A one-dimensional mixture of two Bose gases and one Fermi gas with contact repulsion

Spinless particles fill an infinite line, with ħ = 1, total density 1 and pair potentials λc δ(x − x′). We bound the ground-state energy per particle, E, at λ = 0.05, 0.2, 1 and 10.

Species | Density | Mass | c with A | c with B | c with C
A (boson) | 0.2 | 1 | 5 | 3 | 1
B (boson) | 0.7 | 1.25 | 3 | 8 | 6
C (fermion) | 0.1 | 4 | 1 | 6 | –

Bounds on E and e(γ) are rounded outwards (lower ones down, upper ones up). Gaps come from the printed numbers.

A Lieb–Liniger gas of density n, inverse mass μ and coupling g has the energy density μn³e(γ)/2, with γ = g/(μn). Here e rises from γ at weak coupling to π²/3, and is enclosed from its integral equation, at the unrounded γ. The lowest state of any symmetry is bosonic, so this is a lower bound for any set of species that share μ and g. Split H into such pieces, where the μ's of those that hold a species add to at most its 1/mass, and the g's of those that hold a pair to at most its λc. The pieces' energies add to a lower bound. Like fermions never meet, so their coupling counts as ∞.

λ | Piece | n | μ | g | γ | e(γ) ≥ | Energy
0.05 | ABC | 1 | 0.069 | 0.05 | 0.725 | 0.4963 | 0.01712
0.05 | AB | 0.9 | 0.34 | 0.1 | 0.327 | 0.2543 | 0.03152
0.05 | BC | 0.8 | 0.181 | 0.17 | 1.17 | 0.7215 | 0.03343
0.05 | A | 0.2 | 0.591 | 0.1 | 0.846 | 0.5613 | 0.00133
0.05 | B | 0.7 | 0.21 | 0.08 | 0.544 | 0.3927 | 0.01414
So E ≥ 0.0975. Unused coupling: BC 0.08.
0.2 | ABC | 1 | 0.092 | 0.2 | 2.17 | 1.1091 | 0.0510
0.2 | AB | 0.9 | 0.29 | 0.4 | 1.53 | 0.87546 | 0.0925
0.2 | BC | 0.8 | 0.158 | 0.48 | 3.80 | 1.5417 | 0.0624
0.2 | A | 0.2 | 0.618 | 0.4 | 3.24 | 1.4122 | 0.0035
0.2 | B | 0.7 | 0.26 | 0.52 | 2.86 | 1.3138 | 0.0586
So E ≥ 0.268. Unused coupling: BC 0.52.
1 | ABC | 1 | 0.14 | 1 | 7.14 | 2.058 | 0.1441
1 | AB | 0.9 | 0.37 | 2 | 6.01 | 1.919 | 0.2588
1 | BC | 0.8 | 0.106 | 2.2 | 25.9 | 2.838 | 0.0770
1 | A | 0.2 | 0.49 | 2 | 20.4 | 2.733 | 0.0054
1 | B | 0.7 | 0.184 | 2.8 | 21.7 | 2.763 | 0.0872
1 | C | 0.1 | 0.004 | ∞ | ∞ | 3.289 | 7×10⁻⁶
So E ≥ 0.572. Unused coupling: BC 2.8.
10 | ABC | 1 | 0.25 | 10 | 40.0 | 2.984 | 0.3730
10 | AB | 0.9 | 0.55 | 20 | 40.4 | 2.987 | 0.5988
10 | A | 0.2 | 0.2 | 20 | 500 | 3.263 | 0.0026
So E ≥ 0.974. Unused coupling: BB 50, BC 50.

From above, a group of species shares one Lieb–Liniger wavefunction, with μ averaged over its particles and g over its pairs. Groups that overlap are independent, and add the mean field λc n n′ for each two of their species. Separate domains divide the line; n is then the density inside one, and its energy is weighted by its share.

λ | Group | Domain (share) | n | μ | g | γ | e(γ) ≤ | Energy
0.05 | A | 1 (1) | 0.2 | 1 | 0.25 | 1.25 | 0.7559 | 0.00302
0.05 | B | 1 (1) | 0.7 | 0.8 | 0.4 | 0.714 | 0.4908 | 0.06734
0.05 | C | 1 (1) | 0.1 | 0.25 | ∞ | ∞ | 3.290 | 0.00041
Mean field adds 0.04300, so E ≤ 0.1138.
0.2 | A | 1 (0.23) | 20/23 | 1 | 1 | 1.15 | 0.7106 | 0.0537
0.2 | C | 1 (0.23) | 10/23 | 0.25 | ∞ | ∞ | 3.290 | 0.0078
0.2 | B | 2 (0.77) | 10/11 | 0.8 | 1.6 | 2.20 | 1.118 | 0.2587
Mean field adds 0.0174, so E ≤ 0.338.
1 | A | 1 (0.24) | 5/6 | 1 | 5 | 6.00 | 1.919 | 0.1333
1 | C | 1 (0.24) | 5/12 | 0.25 | ∞ | ∞ | 3.290 | 0.0071
1 | B | 2 (0.76) | 35/38 | 0.8 | 8 | 10.9 | 2.369 | 0.5627
Mean field adds 0.0833, so E ≤ 0.787.
10 | AB | 1 (0.93) | 30/31 | 38/45 | 4960/81 | 74.9 | 3.122 | 1.1111
10 | C | 2 (0.07) | 10/7 | 0.25 | ∞ | ∞ | 3.290 | 0.0839
So E ≤ 1.195.

Method | λ = 0.05 | λ = 0.2 | λ = 1 | λ = 10
E ≥, pieces of one species (0.02 s per λ) | 0.0707 | 0.187 | 0.360 | 0.452
E ≥, pieces of up to two species (0.05 s) | 0.0974 | 0.267 | 0.571 | 0.882
E ≥, pieces of up to three species (0.06 s) | 0.0975 | 0.268 | 0.572 | 0.974
E ≤, all independent | 0.1138 | 0.360 | 1.221 | 9.053
E ≤, one group | 1.2913 | 1.292 | 1.292 | 1.292
E ≤, all apart | 0.1478 | 0.396 | 0.858 | 1.199
E ≤, best grouping | 0.1138 | 0.338 | 0.787 | 1.195
best gap/upper bound | 14% | 21% | 27% | 18%